Lattice gas on the garnet lattice, with V₁, V₂, V₃ and V₄

The infinite garnet lattice has sites (0,2,−3), (−1,0,−2), (3,0,−2), (0,−2,−1), (2,−3,0), (−2,−1,0), (2,1,0), (−2,3,0), (0,2,1), (−3,0,2), (1,0,2), (0,−2,3), repeated with periods (4,4,4), (4,−4,4) and (−4,4,4), with metric R² = x² + y² + z². Each site has an occupation n = 0 or 1, and H = Σ V nᵢnⱼ, counting each pair once, with couplings labelled by symmetry class.

class | R² | example | pairs per site
1 | 6 | (2,1,0) to (0,2,1) | 2
2 | 14 | (−2,−1,0) to (0,2,1) | 4
3 | 16 | (2,−3,0) to (2,1,0) | 1
4 | 20 | (−2,−1,0) to (2,1,0), ends share no class-1 neighbours | 2

Bound the least energy per site E₀ at each density θ from 0 to 1/2, for (V₁, V₂, V₃, V₄) = (12, 4, −4, 3), (8, 3, 4, −2) and (3, 1, 1, 1).

With spatial averages θ = ⟨n⟩ and P = ⟨nᵢnⱼ⟩, the energy per site is E = 2V₁P₁ + 4V₂P₂ + V₃P₃ + 2V₄P₄. An inequality that holds in every state of a small cluster can be averaged over all the cluster's symmetry images. That makes it a linear constraint on these moments in any configuration, periodic or not. Below, a, b, c, … are the values on a cluster's sites, in order, and brackets give the classes of their pairs. Coexisting domains of two structures attain the chord between their points (θ, E). Kanamori's method proves a chord to be E₀ by writing E minus the chord as a sum of nonnegative terms.

For (12, 4, −4, 3), E = 24P₁ + 16P₂ − 4P₃ + 6P₄. A search of periodic cells suggests these structures, with moments (θ, P₁, P₂, P₃, P₄):
I: the empty lattice; (0, 0, 0, 0, 0); E = 0
II: particles only where x ≡ 3 mod 4 (12-site cell, space group I-4c2); (1/6, 0, 0, 1/6, 0); E = −2/3
III: particles only where y ≡ 1 mod 2 (12-site cell, space group I4₁/acd); (1/3, 0, 0, 1/3, 1/3); E = 2/3
IV: particles only where x ≡ 0, 1 mod 4 (12-site cell, space group Iba2); (1/2, 1/6, 1/6, 1/2, 1/3); E = 20/3

On the triangle a (2,−3,0), b (2,1,0), c (1,0,2) [bc in class 1; ac in 2; ab in 3], the integer N = a−b+c has ⟨N⟩ = θ and ⟨N²⟩ = 3θ − 2P₁ + 2P₂ − 2P₃, so N(N−1) ≥ 0 gives L₁ = θ − P₁ + P₂ − P₃ ≥ 0.
Chord I–II is exact, as E + 4θ = 4L₁ + 28P₁ + 12P₂ + 6P₄ ≥ 0.
On the octahedron a (−1,0,−2), b (0,−2,−1), c (−2,−1,0), d (2,1,0), e (0,2,1), f (1,0,2) [ab, ac, bc, de, df, ef in 1; ad, ae, bd, bf, ce, cf in 2; af, be, cd in 4], N = a+b+c+d+e+f has ⟨N⟩ = 6θ and ⟨N²⟩ = 6θ + 12P₁ + 12P₂ + 6P₄, so (N−1)(N−2) ≥ 0 gives L₂ = 1 − 6θ + 6P₁ + 6P₂ + 3P₄ ≥ 0.
Chord II–III is exact, as E − (8θ − 2) = 4L₁ + 2L₂ + 16P₁ ≥ 0.
On (2,1,0), (0,2,1), (1,0,2) [all pairs in class 1], (a+b+c−1)(a+b+c−2) ≥ 0 gives L₃ = 1 − 3θ + 3P₁ ≥ 0.
On the sites of L₂, N = a+b+c+d+e+f has ⟨N⟩ = 6θ and ⟨N²⟩ = 6θ + 12P₁ + 12P₂ + 6P₄, so (N−2)(N−3) ≥ 0 gives L₄ = 1 − 4θ + 2P₁ + 2P₂ + P₄ ≥ 0.
Chord III–IV is exact, as E − (36θ − 34/3) = 4L₁ + (16/3)L₃ + 6L₄ ≥ 0.

So at chemical potential μ the ground state has θ = 1/6 for −4 < μ < 8 and θ = 1/3 for 8 < μ < 36. A linear program at fixed θ also bounds E₀, starting from the range that the one-site moment leaves each term alone (Fréchet's inequalities). The table gives its bound at the θ of II, III and IV as larger clusters are admitted, and the worst gap there, relative to the 4 by which III beats a random arrangement with the same θ, which has E = 14/3.

θ | 1/6 | 1/3 | 1/2 | gap
each term alone (Fréchet) | −2/3 | −4/3 | −2 | 217%
plus L on ≤ 3 sites | −2/3 | −4/3 | 8/3 | 100%
plus L on ≤ 6 sites | −2/3 | 2/3 | 20/3 | 0

For (8, 3, 4, −2), E = 16P₁ + 12P₂ + 4P₃ − 4P₄. The candidates are:
I: θ = 0, E = 0
V: particles only at (−2,−1,0), (2,1,0), with periods (4,4,4), (4,−4,4), (−4,4,4) (12-site cell, space group Fddd); (1/6, 0, 0, 0, 1/6); E = −2/3
III: θ = 1/3, E = 0
VI: particles only at (−2,−1,0), (2,1,0), (−2,3,0), (2,5,0), (0,−2,3), (0,2,5), with periods (4,4,4), (4,−4,4), (−4,4,4) (12-site cell, space group C2/c); (1/2, 1/6, 1/6, 1/3, 1/2); E = 4

On (−2,−1,0), (2,1,0) [in class 4], L₅ = ⟨b(1−a)⟩ = θ − P₄ ≥ 0.
Chord I–V is exact, as E + 4θ = 4L₅ + 16P₁ + 12P₂ + 4P₃ ≥ 0.
On a (−1,0,−2), b (3,0,−2), c (0,−2,−1), d (2,−3,0), e (2,1,0), f (4,−2,1), g (1,0,2), add these lines, whose means follow the arrows:
  g − (b + c + d + e + f) → −4θ
  be + cd + df → 3P₁
  ae + bc + bd + bf + ce + cg + dg + ef + fg → 9P₂
  2ab + de → 3P₃
  −2ag → −2P₄
  cf − bg → 0, in a further class 4′, with R² = 20
Over 2⁷ states the least sum is −1, so L₆ = 1 − 4θ + 3P₁ + 9P₂ + 3P₃ − 2P₄ ≥ 0.
Chord V–III is exact, as E − (4θ − 4/3) = (4/3)L₅ + (4/3)L₆ + 12P₁ ≥ 0.
On (−2,−1,0), (0,2,1), (1,0,2) [bc in 1; ab, ac in 2], (a+b+c−1)(a+b+c−2) ≥ 0 gives L₇ = 1 − 3θ + P₁ + 2P₂ ≥ 0.
On the sites of L₆, add:
  −2(b + c + d + e + f) → −10θ
  be + cd + df + eg → 4P₁
  bc + bd + bf + ce + cg + dg + ef + fg → 8P₂
  2ab + de → 3P₃
  −2ag → −2P₄
  cf − bg → 0, in class 4′
Over 2⁷ states the least sum is −3, so L₈ = 3 − 10θ + 4P₁ + 8P₂ + 3P₃ − 2P₄ ≥ 0.
Chord III–VI is exact, as E − (24θ − 8) = (10/3)L₃ + (4/3)L₅ + (2/3)L₇ + (4/3)L₈ ≥ 0.
So θ = 1/6 for −4 < μ < 4 and θ = 1/3 for 4 < μ < 24.

For (3, 1, 1, 1), E = 6P₁ + 4P₂ + P₃ + 2P₄. The candidates are:
I: θ = 0, E = 0
VII: particles only at (3,0,−2), (1,0,2), with periods (4,4,4), (4,−4,4), (−4,4,4) (12-site cell, space group I4₁22); (1/6, 0, 0, 0, 0); E = 0
VIII: particles only where 2x + y + z ≡ 1, 3 mod 8 (12-site cell, space group I-42d); (1/3, 0, 1/6, 0, 0); E = 2/3
IX: particles only at (3,0,−2), (0,−2,−1), (−2,−1,0), (2,5,0), (1,0,2), (0,2,5), with periods (4,4,4), (4,−4,4), (−4,4,4) (12-site cell, space group I4₁22); (1/2, 1/6, 1/3, 0, 0); E = 7/3

Chord I–VII is exact, as E = 6P₁ + 4P₂ + P₃ + 2P₄ ≥ 0.
Chord VII–VIII is exact, as E − (4θ − 2/3) = (2/3)L₂ + 2P₁ + P₃ ≥ 0.
Chord VIII–IX is exact, as E − (10θ − 8/3) = (2/3)L₃ + 2L₄ + P₃ ≥ 0.
So θ = 1/6 for 0 < μ < 4 and θ = 1/3 for 4 < μ < 10. At θ = 1/2 the linear program's bound, with Fréchet's inequalities always kept, drops from 7/3 to 2 without L₃ and 5/3 without L₄. No other single L matters there.

The searches whose results were kept took 0.1 s, with candidate clusters and inequalities already listed.